The anatomy of a DQG certificate for nitrosyl cyanide (NCNO), (6e, 5o)

The model geometry is planar Cs, with these bond lengths in Å: N1–O 1.20; C–N1 1.31; C–N2 1.16. Angles: O–N1–C 130°, N2–C–N1 162°. Dihedral: O–N1–C–N2 180°. H is the Coulomb Hamiltonian of 6 electrons in the 5 natural orbitals of a ¹A′ CASSCF/STO-3G solution, with 11 inner orbitals (11 a′) kept full. This finite model is defined by its integrals in double precision, and its lower bounds say nothing about the continuum.

Orbitals (Cs labels; main atomic weights):
1 (a′): mixed; O 2s 38%, N1 2s 24%, O 2p 21%
2 (a″): π(C–N); C 2p 47%, N2 2p 33%
3 (a″): π(N1–O); O 2p 48%, N1 2p 33%
4 (a″): π*(N1–O); O 2p 44%, N1 2p 37%
5 (a″): π*(C–N); C 2p 46%, N2 2p 37%

The determinant Φ with occupations |22200⟩ lies at −218.5641 hartree. E is H's lowest singlet eigenvalue, in millihartree (mEh) from there, and −E will be called the correlation energy. Which spin and symmetry blocks of the D, Q and G conditions carry the lower bound, and which squares hold its slack?

Energy bounds are rounded outwards (lower ones down, upper ones up). The gaps and percentages that follow come from the printed numbers, except the channels' shares in Φ and Ψ, which are rounded to add up to 100%.

⟨H⟩ is linear in the one- and two-electron density matrices (the moments), so its minimum under conditions that every state obeys is a lower bound, here certified in interval arithmetic. The minimizing moments are called the optimum. With annihilators a, occupations n = a†a and their total N, ⟨B†B⟩ ≥ 0 for any linear combination B of monomials aa (D), a†a† (Q) or a†a (G). For aaa (T1) or a†aa (T2), the three-electron terms cancel in ⟨B†B + BB†⟩ ≥ 0. T2′ is ⟨B†B + CC†⟩ ≥ 0, where C is of type a†aa and B adds single annihilators to it. The moments are spin-invariant, and obey the sum rules ⟨X(N − 6)⟩ = ⟨XS_z⟩ = 0 for X = 1 or a†a. So the 6 electrons form 6 singlet and 9 triplet pairs, and the 4 holes 3 and 3. The singlet operators are P(p,q) = (a_p↑a_q↓ + a_q↑a_p↓)/√2, P(p,p) = a_p↑a_p↓ and C(p,q) = (a†_p↑a_q↑ + a†_p↓a_q↓)/√2, and the triplets are represented by R(p,q) = a_p↑a_q↑ and M(p,q) = a†_p↑a_q↓. Each condition thus splits into a singlet and a triplet channel, which are matrices with a row for each operator.

Full CI (30 ¹A′ functions) gives a state Ψ with the leading weights |22200⟩ 0.881, |22020⟩ 0.065, |21111⟩ 0.022, |20202⟩ 0.011, |20211⟩ 0.0039, |21102⟩ 0.0035 and occupations 1.995, 1.932, 1.831, 0.176, 0.066. Ψ proves E ≤ −100.2017 and is numerically exact, so a lower bound's gap to that is its own slack. DQG gives E ≥ −102.40 in 0.1 s, a gap of 2.1983 mEh, or 2.2% of the correlation energy.

The multipliers found write H − L = Σ w B†B, with L the bound and w ≥ 0 in mEh, up to the sum rules and the spin average. So in Φ the squares add up to −L = 102.4 mEh. These are the largest, with the leading terms of each normalized B (all such details are uncertified).
block | terms of B that annihilate Φ | its other terms | w | ⟨B†B⟩ in Φ | product
G singlet A′ | 0.62 C(3,4) − 0.55 C(3,5) − 0.44 C(2,4) + … | 0.20 C(4,3) − 0.12 C(4,2) − 0.10 C(5,3) + … | 408 | 0.064 | 26.1
G triplet A′ | 0.65 M(1,1) + 0.51 M(2,5) + 0.38 M(3,4) + … | −0.15 M(4,3) − 0.10 M(5,2) + … | 646 | 0.032 | 20.7
G triplet A′ | 0.63 M(2,5) + 0.44 M(3,5) + 0.43 M(2,4) + … | −0.10 M(5,2) − 0.08 M(4,2) − 0.08 M(5,3) + … | 664 | 0.023 | 15.3
G triplet A′ | 0.61 M(3,4) − 0.51 M(1,1) − 0.33 M(2,4) + … | −0.20 M(4,3) − 0.06 M(5,2) + 0.05 M(4,2) + 0.04 M(5,3) | 309 | 0.047 | 14.5
That is 75% of the sum.

In Ψ they add up to the gap, and the bound would be exact if every B annihilated Ψ. These are the largest there.
block | terms of B that annihilate Φ | its other terms | w | ⟨B†B⟩ in Ψ | product
G singlet A′ | 0.43 C(4,5) + 0.42 C(2,3) + 0.38 C(5,5) + … | 0.38 C(2,2) − 0.23 C(1,1) − 0.15 C(3,3) + 0.09 C(4,3) + … | 942 | 0.00038 | 0.358
G triplet A′ | 0.65 M(1,1) + 0.51 M(2,5) + 0.38 M(3,4) + … | −0.15 M(4,3) − 0.10 M(5,2) + … | 646 | 0.00039 | 0.252
G singlet A′ | 0.62 C(3,4) − 0.55 C(3,5) − 0.44 C(2,4) + … | 0.20 C(4,3) − 0.12 C(4,2) − 0.10 C(5,3) + … | 408 | 0.00061 | 0.249
D singlet A′ | 0.87 P(2,5) + 0.40 P(3,5) + 0.23 P(2,4) + … | −0.02 P(2,2) − 0.01 P(3,3) − 0.01 P(2,3) | 394 | 0.00054 | 0.213
That is 49% of the sum.

Each channel's share of those two sums, over all its squares before rounding, and the bound without it:
channel | rows | in Φ | in Ψ | E ≥ without it | factor on the gap
D singlet | 15 | 4% | 13% | −103.34 | ×1.43
D triplet | 10 | < 1% | < 1% | −102.40 | ×1.00
Q singlet | 15 | 10% | 16% | −107.50 | ×3.32
Q triplet | 10 | < 1% | 5% | −102.43 | ×1.01
G singlet | 25 | 36% | 37% | −125.1 | ×11.3
G triplet | 25 | 50% | 29% | −105.23 | ×2.29

Without the G singlet, the optimum violates G, for example on orbitals 2 [π(C–N)], 3 [π(N1–O)], 4 [π*(N1–O)] and 5 [π*(C–N)]. Take B₁ = a†₄↑a₂↑, B₂ = a†₄↓a₂↓ and B₃ = a†₃↑a₅↑.
rounded mean of | Ψ | optimum
B₁†B₁ = n₂↑(1−n₄↑) = n₂↑ − n₂↑n₄↑ | 0.894 | 0.887
B₂†B₂ = n₂↓(1−n₄↓) = n₂↓ − n₂↓n₄↓ | 0.894 | 0.887
B₃†B₃ = (1−n₃↑)n₅↑ = n₅↑ − n₃↑n₅↑ | 0.015 | 0.043
B₁†B₂ = a†₂↑a₄↑a†₄↓a₂↓ = −a†₂↑a†₄↓a₄↑a₂↓ | 0.005 | 0.005
B₁†B₃ = a†₂↑a₄↑a†₃↑a₅↑ = a†₂↑a†₃↑a₅↑a₄↑ | −0.027 | −0.196
B₂†B₃ = a†₂↓a₄↓a†₃↑a₅↑ = a†₂↓a†₃↑a₅↑a₄↓ | −0.083 | −0.140
For B = B₁ + B₂ + 5B₃, the last column gives ⟨B†B⟩ = 0.887 + 0.887 + 25×0.043 + 2×0.005 − 10×0.196 − 10×0.140 = −0.501, against 1.073 in Ψ.

Without the Q singlet, the optimum violates Q, for example on orbitals 1 [mixed], 3 [π(N1–O)] and 4 [π*(N1–O)]. Take B₁ = a†₄↑a†₄↓, B₂ = a†₃↑a†₃↓ and B₃ = a†₁↑a†₁↓.
rounded mean of | Ψ | optimum
B₁†B₁ = (1−n₄↑)(1−n₄↓) = 1 − n₄↑ − n₄↓ + n₄↑n₄↓ | 0.898 | 0.894
B₂†B₂ = (1−n₃↑)(1−n₃↓) = 1 − n₃↑ − n₃↓ + n₃↑n₃↓ | 0.071 | 0.082
B₃†B₃ = (1−n₁↑)(1−n₁↓) = 1 − n₁↑ − n₁↓ + n₁↑n₁↓ | 0.003 | 0.004
B₁†B₂ = a₄↓a₄↑a†₃↑a†₃↓ = a†₃↑a†₃↓a₄↓a₄↑ | −0.244 | −0.260
B₁†B₃ = a₄↓a₄↑a†₁↑a†₁↓ = a†₁↑a†₁↓a₄↓a₄↑ | −0.042 | −0.062
B₂†B₃ = a₃↓a₃↑a†₁↑a†₁↓ = a†₁↑a†₁↓a₃↓a₃↑ | 0.013 | −0.023
For B = B₁ + 2B₂ + 2B₃, the last column gives ⟨B†B⟩ = 0.894 + 4×0.082 + 4×0.004 − 4×0.260 − 4×0.062 − 8×0.023 = −0.234, against 0.154 in Ψ.

Without the G triplet, the optimum violates G, for example on orbitals 2 [π(C–N)], 3 [π(N1–O)], 4 [π*(N1–O)] and 5 [π*(C–N)]. Take B₁ = a†₅↑a₂↓, B₂ = a†₄↑a₃↓ and B₃ = a†₂↑a₅↓.
rounded mean of | Ψ | optimum
B₁†B₁ = n₂↓(1−n₅↑) = n₂↓ − n₂↓n₅↑ | 0.9571 | 0.9602
B₂†B₂ = n₃↓(1−n₄↑) = n₃↓ − n₃↓n₄↑ | 0.9038 | 0.9087
B₃†B₃ = (1−n₂↑)n₅↓ = n₅↓ − n₂↑n₅↓ | 0.0246 | 0.0327
B₁†B₂ = a†₂↓a₅↑a†₄↑a₃↓ = −a†₂↓a†₄↑a₅↑a₃↓ | 0.0280 | 0.0270
B₁†B₃ = a†₂↓a₅↑a†₂↑a₅↓ = −a†₂↑a†₂↓a₅↓a₅↑ | 0.1125 | 0.1532
B₂†B₃ = a†₃↓a₄↑a†₂↑a₅↓ = −a†₂↑a†₃↓a₅↓a₄↑ | 0.0827 | 0.1094
For B = B₁ + B₂ − 7B₃, the last column gives ⟨B†B⟩ = 0.9602 + 0.9087 + 49×0.0327 + 2×0.0270 − 14×0.1532 − 14×0.1094 = −0.1512, against 0.3895 in Ψ.

Without the D singlet, the optimum violates D, for example on orbitals 2 [π(C–N)] and 5 [π*(C–N)]. Take B₁ = a₅↓a₂↑ and B₂ = a₅↑a₂↓.
rounded mean of | Ψ | optimum
B₁†B₁ = n₂↑n₅↓ | 0.0087 | 0.0034
B₂†B₂ = n₂↓n₅↑ | 0.0087 | 0.0034
B₁†B₂ = a†₂↑a†₅↓a₅↑a₂↓ | 0.0031 | 0.0045
In the last column the cross term's size exceeds the Cauchy–Schwarz limit √(0.0034×0.0034) = 0.0034. For B = B₁ − B₂, ⟨B†B⟩ = 0.0034 + 0.0034 − 2×0.0045 = −0.0022, against 0.0112 in Ψ.

Dropping a single symmetry block of G gives these lower bounds, and factors on the gap.
symmetry | rows | singlet | triplet
A′ | 17 | −125.0 (×11.3) | −105.09 (×2.22)
A″ | 8 | −102.44 (×1.02) | −102.42 (×1.01)

Adding three-index channels to DQG, one at a time:
added | rows | E ≥ | gap closed | seconds
T1 doublet | 40 | −100.3597 | 93% | 0.1
T1 quartet | 10 | −102.40 | 0% | 0.08
T2′ doublet | 130 | −100.2025 | 99.96% | 0.2
T2′ quartet | 50 | −100.3086 | 95% | 0.1
all four | 230 | −100.2021 | 99.98% | 0.4